Stability against breakup of charges (−1, −1, +3, +1, −2) of masses (5, 5, 1.5, 1.5, 1)

Five point charges move in continuous three-dimensional space, with H = Σ pᵢ²/2mᵢ + Σᵢ<ⱼ qᵢqⱼ/rᵢⱼ and ħ = 1. Particles 1 to 5 have charges −1, −1, +3, +1, −2 and masses 5, 5, 1.5, 1.5, 1. E is the bottom of the spectrum, at zero total momentum, with identical particles symmetric in space. Labels such as 13 name groups of particles. Is there a bound state, and by how much?

All bounds are rounded outwards (lower ones down, upper ones up), with T rounded up. Percentages come from the printed numbers and, except the first trial function's, are rounded down.

By the HVZ theorem the continuum starts at the lowest breakup into two fragments. A trial energy proves binding only against lower bounds on those. A fragment with no attraction counts as 0, and a pair with attraction −g/r and ν = 1/mᵢ + 1/mⱼ has −g²/(2ν). Triples are bounded below by a verified local energy (Barta) or by their pairs, and quadruples by a splitting into triples. Upper bounds come from Gaussians or from their own breakups. Rounded outwards:
13, 23: g = 3, ν = 13/15, energy [−5.1924, −5.1923]
14, 24: g = 1, ν = 13/15, energy [−0.5770, −0.5769]
35: g = 6, ν = 5/3, energy −10.8
45: g = 2, ν = 5/3, energy −1.2
123: [−9.2527, −9.2403], at least 77% below its pair 13
124: [−0.6199, −0.6173], at least 6.9% below its pair 14
134, 234: [−5.1995, −5.1923], not shown to be below its pair 13
135, 235: [−12.3746, −12.3509], at least 14% below its pair 35
145, 245: [−1.2025, −1.2000], not shown to be below its pair 45
345: [−10.8124, −10.8000], not shown to be below its pair 35
1234: [−9.3153, −9.2403]
1235: [−13.3384, −12.7283]
1245: [−1.2753, −1.2000]
1345, 2345: [−12.4769, −12.3511]

The breakups, up to symmetry, are:
fragments | their charges | energy
135 + 24 | 0, 0 | [−12.9516, −12.9278]
1235 + 4 | −1, +1 | [−13.3384, −12.7283]
1345 + 2 | +1, −1 | [−12.4769, −12.3511]
124 + 35 | −1, +1 | [−11.4199, −11.4173]
345 + 12 | +2, −2 | [−10.8124, −10.8000]
123 + 45 | +1, −1 | [−10.4527, −10.4403]
1234 + 5 | +2, −2 | [−9.3153, −9.2403]
145 + 23 | −2, +2 | [−6.3949, −6.3923]
134 + 25 | +3, −3 | [−5.1995, −5.1923]
1245 + 3 | −3, +3 | [−1.2753, −1.2000]
125 + 34 | −4, +4 | 0
The threshold is in [−13.3384, −12.9278]. If the lowest breakup has oppositely charged fragments, their 1/r tail binds them. So it's enough to get below the breakups whose fragments aren't oppositely charged, which lie at or above −12.9516 (135 + 24).

A first trial function is exp(−Σ aᵢⱼrᵢⱼ²), with a₁₃ = a₂₃ = 0.33, a₁₄ = a₂₄ = 0.14, a₃₅ = 3.5, a₄₅ = 0.029 and the rest zero. Its kinetic energy is (3/2)Σaν ≈ (3/2)(2 × 0.33 × 13/15 + 2 × 0.14 × 13/15 + 3.5 × 5/3 + 0.029 × 5/3) ≈ 10.04. Each ⟨1/r⟩ is √(8/(πΩ)), where Ω is the pair's resistance in a network of conductances aᵢⱼ: Ω₁₂ = 4.255, Ω₁₃ = Ω₂₃ = 2.521, Ω₁₄ = Ω₂₄ = 4.315, Ω₁₅ = Ω₂₅ = 2.783, Ω₃₄ = 4.437, Ω₃₅ = 0.2837, Ω₄₅ = 4.648. The potential energy is 0.7736 − 6 × 1.005 − 2 × 0.7682 + 4 × 0.9566 + 3 × 0.7576 − 6 × 2.996 − 2 × 0.7402 ≈ −20.15. The total, about −10.11, is 24% short of −13.3384.

Sums of such Gaussians, symmetrized and with every aᵢⱼ locally optimized as a random search adds terms, under a growing cap on their widths, give in ball arithmetic the upper bounds U. Margins are relative, and rounded down.
Gaussians | U | margin below −13.3384 | below −12.9278 (no proof) | seconds
1 | −10.61 | −20.5% | −18.0% | 0.03
4 | −12.76 | −4.34% | −1.30% | 0.2
12 | −13.14 | −1.49% | 1.64% | 0.7
35 | −13.2905 | −0.360% | 2.80% | 2.1
100 | −13.3243 | −0.106% | 3.06% | 6.4
300 | −13.3305 | −0.0593% | 3.11% | 39

U first passes −12.9516 with 12 Gaussians, so the system is bound. But U doesn't get below −13.3384, so no least binding energy is proved. A separate splitting of H into triples gives E ≥ −14.856, so the binding energy is at most 1.93.

In the last trial state (⟨1/r⟩ is rounded so as to raise the energy, and ⟨r⟩ is uncertified):
pairs | qᵢqⱼ | ⟨1/r⟩ | ⟨r⟩ | ⟨r⟩ of the pair alone
12 | +1 | 1.6502 | 0.826 | –
13, 23 | −3 | 2.5381 | 0.646 | 0.433
14, 24 | −1 | 1.0339 | 1.37 | 1.30
15, 25 | +2 | 1.6496 | 0.820 | –
34 | +3 | 0.91356 | 1.44 | –
35 | −6 | 3.0755 | 0.511 | 0.417
45 | −2 | 0.95013 | 1.46 | 1.25
Its potential energy is thus V ≤ −26.660, and its kinetic energy is found to be T ≤ 3.8287/m₁ + 3.8287/m₂ + 9.5155/m₃ + 0.68693/m₄ + 4.9976/m₅. For other masses the same state, best dilated, gives E ≤ −V²/(4T). That proves binding if it's below each breakup whose fragments don't have opposite charges, since a 1/r tail binds any that do. For a fragment of three or more, lighter particles keep the lower bound, and ones f times as heavy at worst multiply it by f. For example:
change | T | E ≤ | those breakups ≥ | verdict
m₁ × 0.8 | 13.523 | −13.139 | −12.952 (135 + 24) | bound
m₁ × 1.25 | 13.178 | −13.483 | −16.046 (135 + 24) | undecided
m₃ × 0.8 | 14.917 | −11.911 | −12.952 (135 + 24) | undecided
m₃ × 1.25 | 12.062 | −14.731 | −16.046 (135 + 24) | undecided
m₄ × 0.8 | 13.446 | −13.215 | −12.859 (135 + 24) | bound
m₄ × 1.25 | 13.240 | −13.420 | −13.057 (135 + 24) | bound
m₅ × 0.8 | 14.581 | −12.186 | −12.952 (135 + 24) | undecided
m₅ × 1.25 | 12.332 | −14.408 | −16.046 (135 + 24) | undecided
m₁ and m₂ × 0.8 | 13.714 | −12.956 | −12.921 (135 + 24) | bound
m₁ and m₂ × 1.25 | 13.025 | −13.642 | −16.074 (135 + 24) | undecided